The spinless Salpeter equation for two quarks of mass 5 GeV in a Coulomb-plus-two-thirds-power potential

In the continuum in three dimensions (ħ = c = 1, r in GeV⁻¹), H = 2√(p² + 25) + V(r), with V = −0.4/r + 0.4r^(2/3). Bound the lowest level E for ℓ = 0, 1 and 2. Gaps are relative to the kinetic energy, without the rest mass.

Bounds are rounded outwards (lower ones down, upper ones up). Gaps and other percentages come from the printed numbers.

Two local substitutes for the root give lower bounds. One is Herbst's inequality, which in the sector ℓ is |p| ≥ C/r with C = 2Γ(ℓ/2 + 1)²/Γ(ℓ/2 + ½)². It's applied after √(p² + 25) ≥ s|p| + 5√(1 − s²) for any s in [0, 1]. The other uses that the square root is operator monotone: for any φ(r), 25 + p² ≥ M = 25 + φ′ + (2ℓ + 2)φ/r − φ², so H ≥ V + 2√M if M ≥ 0. From above, the root lies below each tangent (25 + p² + μ²)/(2μ), which gives a Schrödinger operator, and Ritz's method can take it exactly in momentum space. All bounds are proved in interval arithmetic. Brackets show the gap to the best bound on the other side.

For ℓ = 0, where the kinetic energy is about 0.463 (uncertified):
- With C = 2/π and s = 0.35, V + 0.7C/r ≥ 0.329, with its minimum at r ≈ 0.35, and the mass adds about 9.3675, so E ≥ 9.696 (109%).
- φ = 0.5/r gives M = 0.25/r² + 25 and E ≥ 9.311 (193%), tightest at r ≈ 0.22.
- φ = 0.14/r + 1.63r/(0.2 + r) gives M = 0.1204/r² + 25 + 4.4336/(0.2 + r) − 1.63r/(0.2 + r)² − 2.6569r²/(0.2 + r)² and E ≥ 10.162 (8.8%), tightest at r ≈ 0.84.
- φ = 0.05/r + 1.71r/(0.2 + r) + 0.81e^(−5r) gives M = 0.0475/r² + 25 + 4.959/(0.2 + r) − 1.71r/(0.2 + r)² − 2.9241r²/(0.2 + r)² + 1.539e^(−5r)/r − 4.05e^(−5r) − 2.7702r e^(−5r)/(0.2 + r) − 0.6561e^(−10r) and E ≥ 10.181 (4.7%), tightest at r ≈ 0.78.
- The best φ solves a Klein–Gordon problem: a validated node count shows 25 + p² ≥ max(10.198 − V, 0)²/4, so E ≥ 10.1980 (1.0%).
- The nonrelativistic tangent μ = 5 adds 10 to the level of p²/5 + V, at most 0.22779, so E ≤ 10.2278 (6.4%).
- The tangent μ = 5.21 adds about 10.00846 to the level of p²/5.21 + V, at most 0.21063, so E ≤ 10.2191 (4.6%).
- The radial function e^(−1.6r) has ⟨V⟩ ≈ −0.27047 and ⟨p²⟩ = 2.56, so Jensen's inequality would put its kinetic term below 10.49953. Its momentum density, ∝ p²/(p² + 2.56)⁴, gives about 10.47601, so E ≤ 10.2056 (1.6%).
- Polynomials of 4, 6 and 8 terms times e^(−3r) give E ≤ 10.203283, 10.202750 and 10.202663 (3.5 s).
So 10.1980 ≤ E ≤ 10.202663, a gap of 1.0%. The last Ritz step gained 1.9% of that.

For ℓ = 1, where the kinetic energy is about 0.334 (uncertified):
- With C = π/2 and s = 0.25, V + 0.5C/r ≥ 0.7724, with its minimum at r ≈ 1.2, and the mass adds about 9.6825, so E ≥ 10.454 (63%).
- φ = 1.5/r gives M = 2.25/r² + 25 and E ≥ 10.425 (71%), tightest at r ≈ 1.2.
- φ = 0.23/r + 2.456r/(2 + r) gives M = 0.6371/r² + 25 + 11.15024/(2 + r) − 2.456r/(2 + r)² − 6.031936r²/(2 + r)² and E ≥ 10.6584 (1.3%), tightest at r ≈ 0.79 and 2.2.
- φ = 0.187/r + 4r/(2 + r) − 1.0568r/√(4 + r²) gives M = 0.526031/r² + 25 − 4.8887568/√(4 + r²) + 18.504/(2 + r) − 1.11682624r²/(4 + r²) + 8.4544r²/((2 + r)√(4 + r²)) − 4r/(2 + r)² − 16r²/(2 + r)² + 1.0568r²/(4 + r²)^(3/2) and E ≥ 10.6613 (0.46%), tightest at r ≈ 1.2 and 2.8.
- The best φ gives E ≥ 10.66272 (0.034%).
- The nonrelativistic tangent μ = 5 adds 10 to the level of p²/5 + V, at most 0.671502, so E ≤ 10.67151 (2.6%).
- The tangent μ = 5.17 adds about 10.005590 to the level of p²/5.17 + V, at most 0.660629, so E ≤ 10.66622 (1.0%).
- The radial function r e^(−1.3r) has ⟨V⟩ ≈ 0.345147 and ⟨p²⟩ = 1.69, so Jensen's inequality would put its kinetic term below 10.332474. Its momentum density, ∝ p⁴/(p² + 1.69)⁶, gives about 10.326662, so E ≤ 10.67181 (2.7%).
- Polynomials of 4, 6 and 8 terms times r e^(−2.5r) give E ≤ 10.6628857, 10.6628340 and 10.6628339 (3.4 s).
So 10.66272 ≤ E ≤ 10.6628339, a gap of 0.034%. The last Ritz step gained under 0.1% of that.

For ℓ = 2, where the kinetic energy is about 0.342 (uncertified):
- With C = 8/π and s = 0.25, V + 0.5C/r ≥ 1.0714, with its minimum at r ≈ 2.0, and the mass adds about 9.6825, so E ≥ 10.753 (45%).
- φ = 2.5/r gives M = 6.25/r² + 25 and E ≥ 10.742 (48%), tightest at r ≈ 2.0.
- φ = 0.4/r + 3.436r/(5 + r) gives M = 1.84/r² + 25 + 21.3032/(5 + r) − 3.436r/(5 + r)² − 11.806096r²/(5 + r)² and E ≥ 10.9033 (1.1%), tightest at r ≈ 1.8 and 4.5.
- φ = 0.14/r + 3.5082r/(5 + r) + 0.35r e^(−r) gives M = 0.6804/r² + 25 + 23.575104/(5 + r) − 3.5082r/(5 + r)² − 12.30746724r²/(5 + r)² + 2.352e^(−r) − 0.35r e^(−r) − 2.45574r²e^(−r)/(5 + r) − 0.1225r²e^(−2r) and E ≥ 10.90671 (0.068%), tightest at r ≈ 2.3 and 4.5.
- The best φ gives E ≥ 10.906905 (0.011%).
- The nonrelativistic tangent μ = 5 adds 10 to the level of p²/5 + V, at most 0.9147649, so E ≤ 10.914765 (2.3%).
- The tangent μ = 5.17 adds about 10.0055899 to the level of p²/5.17 + V, at most 0.9035748, so E ≤ 10.909165 (0.66%).
- The radial function r² e^(−1.3r) has ⟨V⟩ ≈ 0.5887034 and ⟨p²⟩ = 1.69, so Jensen's inequality would put its kinetic term below 10.3324731. Its momentum density, ∝ p⁶/(p² + 1.69)⁸, gives about 10.3287008, so E ≤ 10.917405 (3.1%).
- Polynomials of 4, 6 and 8 terms times r² e^(−2r) give E ≤ 10.9070715, 10.9069448 and 10.9069432 (3.4 s).
So 10.906905 ≤ E ≤ 10.9069432, a gap of 0.011%. The last Ritz step gained 4.2% of that.

The step from ℓ = 0 to ℓ = 1 is therefore between 0.4600 and 0.4649 GeV.